One electron on the bare nuclei of isobutane

The 14 nuclei of C₄H₁₀ are fixed by this idealized Z-matrix, in bohr and degrees:
C1
C2 C1 2.9
C3 C2 2.9 C1 110.5
C4 C2 2.9 C1 110.5 C3 −123
H5 C1 2.05 C2 111.5 C3 61
H6 C1 2.05 C2 111 C3 −59
H7 C1 2.05 C2 111 C3 −178
H8 C2 2.05 C1 108.5 H5 180
H9 C3 2.05 C2 111.5 C1 −61
H10 C3 2.05 C2 111 C1 178
H11 C3 2.05 C2 111 C1 59
H12 C4 2.05 C2 111 C1 −178
H13 C4 2.05 C2 111.5 C1 61
H14 C4 2.05 C2 111 C1 −59
One nonrelativistic electron in ℝ³ has H = −½Δ − Σ Zᵢ/rᵢ in atomic units. We enclose the deepest levels of this ion, C₄H₁₀³³⁺.

Bounds are rounded outwards (lower ones down, upper ones up). Percentages come from the printed numbers.

Near a nucleus Z, the other 13 attract by Φ + U₁ + U₂ + …, where the multipole Uₗ has the angular mean square (Mₗrˡ)²/(2l+1), so M₁ is the field. Its 1s level should be near e = −Z²/2 − Φ. Distances are shown rounded, but all sums use them unrounded.
C1: Φ = 6/2.9 + 2×6/4.77 + 3×1/2.05 + 1/4.05 + 2×1/5.27 + 2×1/6.56 + 2×1/5.23 ≈ 7.364, so e ≈ −25.364. The fields, 0.71 from C2, 0.26 from C3, 0.26 from C4, 0.24 from H5 and 9 more, combine to M₁ = 1.09; M₂ = 0.220 and M₃ = 0.192.
C2: Φ = 3×6/2.9 + 3×1/4.12 + 6×1/4.11 + 1/2.05 ≈ 8.884, so e ≈ −26.884. The fields, 0.71 from C1, 0.71 from C3, 0.71 from C4, 0.24 from H8 and 9 more, combine to M₁ = 0.581; M₂ = 0.175 and M₃ = 0.241.
C3: Φ = 2×6/4.77 + 6/2.9 + 1/5.27 + 1/5.23 + 1/6.56 + 1/4.05 + 3×1/2.05 + 1/5.24 + 1/5.29 + 1/6.57 ≈ 7.360, so e ≈ −25.360. The fields, 0.71 from C2, 0.26 from C1, 0.26 from C4, 0.24 from H9 and 9 more, combine to M₁ = 1.09; M₂ = 0.220 and M₃ = 0.192.
C4: Φ = 2×6/4.77 + 6/2.9 + 2×1/5.29 + 1/6.56 + 1/5.23 + 1/4.03 + 1/5.24 + 1/6.57 + 3×1/2.05 ≈ 7.361, so e ≈ −25.361. The fields, 0.71 from C2, 0.26 from C1, 0.26 from C3, 0.24 from H12 and 9 more, combine to M₁ = 1.09; M₂ = 0.220 and M₃ = 0.192.

Cutting space into disjoint balls and their exterior, with Neumann conditions, lowers every level. For a nucleus alone in a ball of radius d, the slopes of hydrogen's regular s and p solutions at Zd give floors, in units of Z²: C (d = 0.9) has its first two levels above −0.504×36 and −0.183×36; H (d = 0.6) has no level under −2.557. In C2's ball the others attract by at most Σ Z/(distance − 0.9) ≈ 3×6/2 + 3×1/3.22 + 6×1/3.21 + 1/1.15, which rounds up to 12.7. The exterior's potential is harmonic, so it is lowest on some ball's surface. For each ball, here are that attraction, the floors under its first two levels, and the floor under the potential on its surface.
ball | others | first | second | surface
C1 | 10.4 | −28.6 | −17.0 | −17.1
C2 | 12.7 | −30.9 | −19.3 | −19.4
C3, C4 | 10.3 | −28.5 | −16.9 | −17.0
H8 (the worst H) | 11.5 | −14.1 | – | −13.2
So at most 4 levels lie under ρ = −19.4, set by C2's surface, and the ground energy is at least −30.9, against −578 for the united atom.

With that count, Temple's lower bound lies about σ²/(−19.4 − e) under the energy of a trial function with variance σ². A plain 1s has σ² ≈ M₁²/Z² + 9M₂²/2Z⁴ + 45M₃²/Z⁶. The factor 1 + Σ Uₗ(1/(lZ²) + r/((l+1)Z)), over l ≤ L, cancels those multipoles and gains about 9M₁²/4Z⁴ + 15M₂²/2Z⁶ + 525M₃²/8Z⁸.
C1: σ² ≈ 1.09²/36 + 0.220²/288 + 0.192²/1037 ≈ 0.033, and with every remainder bounded it is at most 0.034, costing 0.034/5.96 = 0.0057. Polarizing gains 0.0021 + 7.8×10⁻⁶ + 1.4×10⁻⁶, and leaves σ² ≤ 0.00038, 9.9×10⁻⁵, 5.3×10⁻⁵ for L = 1, 2, 3.
C2: σ² ≈ 0.581²/36 + 0.175²/288 + 0.241²/1037 ≈ 0.0095, and with every remainder bounded it is at most 0.0097, costing 0.0097/7.48 = 0.0013. Polarizing gains 0.00059 + 4.9×10⁻⁶ + 2.3×10⁻⁶, and leaves σ² ≤ 0.00017, 7.4×10⁻⁵, 7.7×10⁻⁶ for L = 1, 2, 3.
C3: σ² ≈ 1.09²/36 + 0.220²/288 + 0.192²/1037 ≈ 0.033, and with every remainder bounded it is at most 0.034, costing 0.034/5.96 = 0.0057. Polarizing gains 0.0021 + 7.8×10⁻⁶ + 1.4×10⁻⁶, and leaves σ² ≤ 0.00038, 9.9×10⁻⁵, 5.3×10⁻⁵ for L = 1, 2, 3.
C4: σ² ≈ 1.09²/36 + 0.220²/288 + 0.192²/1037 ≈ 0.033, and with every remainder bounded it is at most 0.034, costing 0.034/5.96 = 0.0057. Polarizing gains 0.0021 + 7.8×10⁻⁶ + 1.4×10⁻⁶, and leaves σ² ≤ 0.00038, 9.9×10⁻⁵, 5.3×10⁻⁵ for L = 1, 2, 3.

Lehmann's method treats the 4 functions together: if (H−λ)(H−ρ) is negative on the span of m of them, m levels lie between λ and ρ. Terms between sites are bounded by Cauchy–Schwarz. This and Ritz's upper bounds take 0.5 s of interval arithmetic. The table has each level's enclosure without polarization, its widths before rounding as L grows, and the best enclosure.
level | near | L=0 | widths at L=1, 2, 3 | best | width/Φ
1 | C2 | [−26.8849, −26.8836] | 2×10⁻⁵, 1×10⁻⁵, 1×10⁻⁶ | [−26.884198, −26.884196] | 2×10⁻⁵%
2 | C1 | [−25.3702, −25.3644] | 6×10⁻⁵, 2×10⁻⁵, 9×10⁻⁶ | [−25.366582, −25.366573] | 0.0001%
3 | C4 | [−25.3669, −25.3611] | 6×10⁻⁵, 2×10⁻⁵, 9×10⁻⁶ | [−25.363264, −25.363254] | 0.0001%
4 | C3 | [−25.3662, −25.3604] | 6×10⁻⁵, 2×10⁻⁵, 9×10⁻⁶ | [−25.362576, −25.362566] | 0.0001%

Only the rounding of the Z-matrix makes Φ differ within {C1, C3, C4}, which symmetry would make equivalent. The C levels spread over at least 1.52, from C2 up to C3. To more digits C1's e is in [−25.3644954, −25.3644953], so level 2 lies between 0.00207 and 0.00209 below it. The balls' −30.9 was 15% too low.